A lower bound from overlapping impurity models for a 10-site piece of the triangular lattice in the Hubbard model

The sites, with one orbital each, lie on a triangular grid:

 1   2       3
   4   5   6   7
         8   9  10

The 16 nearest-neighbour bonds are 1–2, 4–5–6–7, 8–9–10, 1–4, 2–4, 2–5, 3–6, 3–7, 5–8, 6–8, 6–9, 7–9 and 7–10. The Hamiltonian is H = −t Σ hᵢⱼ + U Σ nᵢ↑nᵢ↓, where hᵢⱼ = Σσ (c†ᵢσ cⱼσ + h.c.) hops along a bond. Here t = 1 and U = 1, so energies are in units of t.

We bound E₀, the lowest energy of this finite lattice model with eight electrons, by writing H as small impurity models plus free electrons.

Bounds are rounded outwards (lower ones down, upper ones up). Gaps and their percentages come from the printed numbers.

The one-electron levels are −3.535, −2.514, −1.046, −0.618, 0.358, 1, 1.218, 1.386, 1.618 and 2.133, so eight free electrons close a shell below a gap of 0.976. The best determinant found gives −13.773 and a Lanczos vector of spin 0 over 44,100 determinants gives E₀ ≤ −13.893. The difference, 0.120, serves as the correlation energy.

Let P be the spin-summed density matrix of free electrons at a temperature τ. For τ = 0.1, the best of seven tried for single sites, the chemical potential is −0.13 and the occupations, each rounded from its full value, are over 1.99 (×3), 1.99, 0.02 and under 0.01 (×5). In P, site i is tied to just one other orbital, its bath fᵢ ∝ Σ Pᵢⱼcⱼ over j ≠ i. Since n↑n↓ = 0.5(n − 1)² + 0.5(n − 1), we take from H, for each site, the two-orbital piece 0.5(nᵢ − 1)² − vΣσ(c†ᵢσfᵢσ + h.c.) + a(nᵢ − 1) + b(Σσ f†ᵢσfᵢσ − 1), with fᵢ normalized. What remains has no interaction, and the lowest energies of all the parts add up to a lower bound, although the fᵢ overlap. A piece's lowest energy is taken over all electron numbers. Below, fᵢ is row i of 100P, rounded and without its smallest entries, for the first of the equivalent sites; v, a and b are tuned; and the slack is the piece's mean in the symmetry-averaged trial state less its bound.

sites | fᵢ ∝ | v | a | b | energy ≥ | slack
1 | 57c₂ + 57c₄ − 28c₈ + 20c₁₀ − 17c₆ + 13c₇ + 10c₅ − 4c₉ | 0.34 | 0.23 | −0.2 | −0.5379 | 0.017
2, 4 | 64c₄ + 57c₁ + 35c₅ − 6c₈ − 6c₉ + 5c₁₀ − 3c₆ | 0.56 | 0.76 | 0.13 | −1.0079 | 0.007
3 | 60c₇ + 58c₆ − 32c₈ − 29c₁₀ − 28c₉ − 3c₅ | 0.4 | 0.34 | 0.37 | −0.5885 | 0.017
5 | 60c₈ + 43c₆ + 35c₂ + 35c₄ − 30c₁₀ − 20c₇ + 10c₁ + 6c₉ − 3c₃ | 0.45 | −0.13 | −0.45 | −0.7159 | 0.018
6 | 58c₃ + 46c₈ + 43c₅ + 35c₇ + 20c₉ − 17c₁ − 17c₁₀ − 3c₂ − 3c₄ | 0.62 | 0.86 | 0.49 | −1.0512 | 0.013
7 | 60c₃ + 49c₁₀ + 37c₉ + 35c₆ − 20c₅ − 20c₈ + 13c₁ | 0.59 | 0.81 | 0.47 | −0.9876 | 0.013
8 | 60c₅ + 46c₆ + 44c₉ − 32c₃ − 28c₁ − 20c₇ − 6c₂ − 6c₄ − 6c₁₀ | 0.47 | 0.6 | 0.39 | −0.7369 | 0.014
9 | 71c₁₀ + 44c₈ + 37c₇ − 28c₃ + 20c₆ − 6c₂ − 6c₄ + 6c₅ − 4c₁ | 0.44 | 0.6 | 0.31 | −0.6912 | 0.016
10 | 71c₉ + 49c₇ − 30c₅ − 29c₃ + 20c₁ − 17c₆ − 6c₈ + 5c₂ + 5c₄ | 0.42 | 0.51 | 0.35 | −0.6346 | 0.012

The 10 pieces add up to at least −7.9596. H's one-body matrix less theirs has eigenvalues e = −3.395, −1.632, −0.598, −0.595, −0.591 (twice), −0.589, −0.380, −0.010 and 1.051, and the remainder is Σ e(n − 1) over those orbitals, plus (U/2)(8 − 10) = −1. With 8 electrons Σ e(n − 1) is at least −5.111, so E₀ ≥ −1 − 5.111 − 7.9596 = −14.0706. The 10 pieces' slacks add up to 0.134, which is 75% of the 0.1776 between this and the upper bound. The pieces take so much hopping that the gap at the Fermi level shrinks from 0.976 to almost nothing in the remainder.

With P unrounded, τ sets how far the baths reach. A piece can also be a bond with its baths (orthogonalized to it and each other), any one-body terms and tuned shares of U. Each bound is found and verified in about 0.2 s for sites and 1.8 s for bonds, and gaps are shares of the correlation energy.

τ | neighbours' share of Σ Pᵢⱼ², i ≠ j | E₀ ≥ from 10 sites | gap | E₀ ≥ from 16 bonds | gap
0.1 | 86% | −14.062 | 141% | −13.966 | 61%
0.2 | 88% | −14.076 | 153% | −13.979 | 72%
0.3 | 90% | −14.134 | 201% | −13.992 | 83%
0.5 | 95% | −14.293 | 333% | −13.994 | 84%
0.7 | 97% | −14.355 | 385% | −13.999 | 88%
1 | 99% | −14.397 | 420% | −14.020 | 106%
2 | 99.9% | −14.468 | 479% | −14.052 | 133%

Without baths, the bounds and gaps are −15.402 (1258%) for sites, −14.983 (908%) for bonds, −14.435 (452%) for triples and −14.201 (257%) for connected sets of four. At best, −13.966 ≤ E₀ ≤ −13.893. At other U, the best of those temperatures give:

U | best determinant | E₀ ≤ | τ | E₀ ≥ from sites | gap | τ | E₀ ≥ from bonds | gap
0.5 | −14.5989 | −14.6291 | 0.1 | −14.6723 | 143% | 0.1 | −14.6473 | 60%
2 | −12.129 | −12.607 | 0.2 | −13.214 | 127% | 0.1 | −12.887 | 59%
4 | −9.309 | −10.704 | 0.5 | −12.355 | 118% | 1 | −11.447 | 53%
8 | −6.561 | −8.680 | 1 | −11.565 | 136% | 2 | −9.991 | 62%